Extinction rate of a population with infection, pair annihilation and erosion

Each site of an infinite chain is empty (0) or holds a particle (1). Strings of adjacent sites change as follows:
1 → 0 at rate 1
10 → 11 and 01 → 11 at rate 2 each
11 → 00 at rate 1.5
10 → 00 and 01 → 00 at rate 0.75 each
Bound the gap α above the empty state: the supremum of the rates at which the mean particle number decays exponentially from every finite start.

Bounds are rounded outwards (lower ones down, upper ones up). The percentage width comes from the printed bounds.

Let [w] count the occurrences of a pattern w, with * for any site, and let a prime denote the expected rate of change. Empty sites can be eliminated, as in [10] = [1] − [11]. Then
[1]′ = 1.5[1] − 5.5[11]
[11]′ = 4[1] − 9[11] + 4[1*1] − 5.5[111]
[1*1]′ = 4[11] − 5[1*1] − 5.5[111] + 4[1**1] − 2.75[1*11] − 2.75[11*1]
[111]′ = 4[11] + 4[1*1] − 15.5[111] + 2[1*11] + 2[11*1] − 5.5[1111]

Lower bounds. These equations need not close. It is enough to find a combination F, at least a multiple of the particle number, with F′ ≤ −γF in every finite configuration; then α ≥ γ.
- F = [1] has F′ = 1.5[1] − 5.5[11]. On the configurations 1, 11, 101, 111, 1001, 1011, 1101, 1111, −F′/F is −1.50, 1.25, −1.50, 2.17, −1.50, 0.33, 0.33, 2.63. In general −F′ + 1.5F = 5.5[11] ≥ 0, which does not show decay.
- F = 50[1] − 28[11] = 22[1] + 28[01] has F′ = −37[1] − 23[11] − 112[1*1] + 154[111]. On the configurations 1, 11, 101, 111, 1001, 1011, 1101, 1111, −F′/F is 0.74, 1.35, 1.86, 1.22, 0.74, 2.02, 2.02, 1.15. In general −F′ − 0.74F = 1.72[11] + 42[011] + 112[101] ≥ 0, so α ≥ 0.74.
- F = 15[1] − 10[11] − 3[1*1] + 4[111] = 6[1] + 5[01] + 3[001] + [010] has F′ = −17.5[1] + 11.5[11] − 9[1*1] + 9.5[111] − 12[1**1] + 16.25[1*11] + 16.25[11*1] − 22[1111]. On the configurations 1, 11, 101, 111, 1001, 1011, 1101, 1111, −F′/F is 1.17, 1.18, 1.63, 1.12, 1.57, 1.43, 1.43, 1.13. In general −F′ − 1.11F = 0.14[01] + 0.71[010] + 3.83[101] + 4.25[0101] + 1.16[0110] + 12[1001] + 4.25[1010] + 0.34[1111] ≥ 0, so α ≥ 1.11.

Upper bounds. Ending the process once its particles span more than 3 sites only speeds the decay. The shapes 1, 11, 101, 111 then have the generator G = [[−6.5,4,0,0], [3.5,−9,0,4], [5,0,−13,4], [3,3.5,1,−11.5]]. The vector f = (57, 58, 44, 46) has −Gf = (138.5, 138.5, 103, 111) ≤ 2.43f, so α ≤ 2.43. Widths 2, 4, 6, 9, 12 with f optimized give 3.81, 1.84, 1.42, 1.252, 1.2183 (the last in 5 s).

An F with F′ ≥ −γF likewise gives α ≤ γ. Linear programs over the patterns up to each length, verified in integers, give:
length | α ≥ | α ≤ | seconds
1 | fails (≈ −1.5) | 4.00 | 0.2
2 | 0.758 | 2.32 | 0.2
3 | 1.150 | 1.70 | 0.2
4 | 1.195 | 1.44 | 0.2
5 | 1.206 | 1.33 | 0.3
6 | 1.2084 | 1.275 | 0.5
8 | 1.2092 | 1.231 | 7

So 1.2092 ≤ α ≤ 1.2183, a width of 0.75% of the upper bound. Of the lengths tried, 2 is the first to prove exponential extinction.